Handy–Bessis bounds for the potential 0.5/r⁶ − 0.25r² + 0.1r⁴ (four dimensions, ℓ = 1)

A particle in four dimensions has H = ½p² + V(r), with V = 0.5/r⁶ − 0.25r² + 0.1r⁴ and ħ = m = 1. Its angular momentum is ℓ = 1. Bound the lowest level of this sector, E₀.

Bounds, including derived ones, are rounded outwards (lower ones down, upper ones up). Widths come from the printed numbers.

The reduced radial function u obeys −0.5u″ + Uu = Eu, with U = 0.5r⁻⁶ + 1.875r⁻² − 0.25r² + 0.1r⁴, and vanishes at the origin faster than any power. The lowest state has no node, so μₜ = ∫rᵗu dr are the moments of a positive measure. For a test function h, (H − E)h = R with
  R = −0.5h″ + (0.1r⁴ − 0.25r² + 1.875r⁻² + 0.5r⁻⁶ − E)h.
At E = E₀, ∫Ru dr = 0. Taking h = rᵗ for any integer t gives
  0.1μₜ₊₄ − 0.25μₜ₊₂ − Eμₜ − 0.125(2t + 3)(2t − 5)μₜ₋₂ + 0.5μₜ₋₆ = 0
With μ₀ = 1, in terms of E, μ₁, μ₋₁, μ₂, μ₋₂, μ₃, μ₋₃, μ₄, μ₋₄ and μ₅,
  μ₋₆ = 2E + 0.5μ₂ − 3.75μ₋₂ − 0.2μ₄
  μ₋₇ = 0.5μ₁ + 2Eμ₋₁ − 0.2μ₃ − 1.75μ₋₃
  μ₋₅ = 2Eμ₁ − 3.75μ₋₁ + 0.5μ₃ − 0.2μ₅
  μ₋₈ = 0.5 − 0.2μ₂ + 2Eμ₋₂ + 2.25μ₋₄

Their Hankel matrix must be positive, also when weighted by r. Where that fails, some h has R > 0, which the integral above forbids at E₀. At E = 1.7,
  h = r³ − 8r² + 23r − 29.61 + 20.2r⁻¹ − 7r⁻² + r⁻³
  h″ = 6r − 16 + 40.4r⁻³ − 42r⁻⁴ + 12r⁻⁵
  R = 0.1r⁷ − 0.8r⁶ + 2.05r⁵ − 0.961r⁴ − 5.43r³ + 20.3025r² − 45.175r + 45.087 + 8.535r⁻¹ − 43.61875r⁻² + 16.475r⁻³ + 3.875r⁻⁴ + 7.375r⁻⁵ − 14.805r⁻⁶ + 10.1r⁻⁷ − 3.5r⁻⁸ + 0.5r⁻⁹
R is positive for r > 0, with minimum 0.0072 at r ≈ 1.76. As h > 0 too, the local energy E + R/h exceeds E, and E₀ > 1.7 (Barta).
At E = 2.5,
  h = r⁴ − 13r³ + 66.2r² − 168r + 230 − 181.2r⁻¹ + 82.5r⁻² − 20r⁻³ + 2r⁻⁴
  h″ = 12r² − 78r + 132.4 − 362.4r⁻³ + 495r⁻⁴ − 240r⁻⁵ + 40r⁻⁶
  R = 0.1r⁸ − 1.3r⁷ + 6.37r⁶ − 13.55r⁵ + 3.95r⁴ + 56.38r³ − 218.875r² + 477.925r − 537.5 + 143r⁻¹ + 225r⁻² − 115.05r⁻³ − 64.7125r⁻⁴ − 1.5r⁻⁵ + 98.75r⁻⁶ − 90.6r⁻⁷ + 41.25r⁻⁸ − 10r⁻⁹ + r⁻¹⁰
R is positive for r > 0, with minimum 0.041 at r ≈ 2.63. Here h changes sign at r ≈ 0.775 and 3.20. Kept only where h < 0, so that hR < 0, the test function is a trial state of energy below E, so E₀ < 2.5.
The table has the best bounds found as more moments are used, each with an exactly checked h. Diagonalization guides the search for E. The interval's width is relative to the first excitation energy in this sector, E₁ − E₀ ≈ 2.79.

moments | matrix size | E₀ | width | seconds
r⁻⁶ to r⁴ | 6 | ≥ 0.7 | — | 0.03
r⁻⁷ to r⁵ | 7 | ≥ 0.7 | — | 0.03
r⁻⁸ to r⁶ | 8 | ≥ 1.1 | — | 0.04
r⁻⁹ to r⁷ | 9 | [1.78, 6.1] | 1.5 | 0.06
r⁻¹¹ to r⁹ | 11 | [1.89, 2.15] | 0.093 | 0.07
r⁻¹³ to r¹¹ | 13 | [2.030, 2.072] | 0.015 | 0.09
r⁻¹⁵ to r¹³ | 15 | [2.0486, 2.0541] | 0.0020 | 0.2
r⁻¹⁷ to r¹⁵ | 17 | [2.0497, 2.05070] | 3.6×10⁻⁴ | 0.3
r⁻²¹ to r¹⁹ | 21 | [2.050509, 2.050527] | 6.5×10⁻⁶ | 0.5

With moments from r⁻¹¹ to r⁹: without the matrix weighted by r, only E₀ ≥ 1.0 is found.

Let E* be the lowest level for ℓ = 2. With test functions h,
  R = −0.5h″ + (0.1r⁴ − 0.25r² + 4.375r⁻² + 0.5r⁻⁶ − E)h
  0.1μₜ₊₄ − 0.25μₜ₊₂ − Eμₜ − 0.125(2t + 5)(2t − 7)μₜ₋₂ + 0.5μₜ₋₆ = 0
  μ₋₆ = 2E + 0.5μ₂ − 8.75μ₋₂ − 0.2μ₄
  μ₋₇ = 0.5μ₁ + 2Eμ₋₁ − 0.2μ₃ − 6.75μ₋₃
  μ₋₅ = 2Eμ₁ − 8.75μ₋₁ + 0.5μ₃ − 0.2μ₅
At E = 2.5,
  h = r³ − 8.6r² + 26.4r − 35.83 + 24.6r⁻¹ − 8r⁻² + r⁻³
  h″ = 6r − 17.2 + 49.2r⁻³ − 48r⁻⁴ + 12r⁻⁵
  R = 0.1r⁷ − 0.86r⁶ + 2.39r⁵ − 1.433r⁴ − 6.64r³ + 29.6575r² − 70.675r + 62.55 + 53.75r⁻¹ − 136.75625r⁻² + 81.025r⁻³ − 15.3r⁻⁴ + 11.575r⁻⁵ − 17.915r⁻⁶ + 12.3r⁻⁷ − 4r⁻⁸ + 0.5r⁻⁹
R is positive for r > 0, with minimum 0.018 at r ≈ 1.88. Also h > 0, so E* > 2.5.
Moments from r⁻²¹ to r¹⁹ put E* in [2.956391, 2.956425], and E* − E₀ in [0.905864, 0.905916].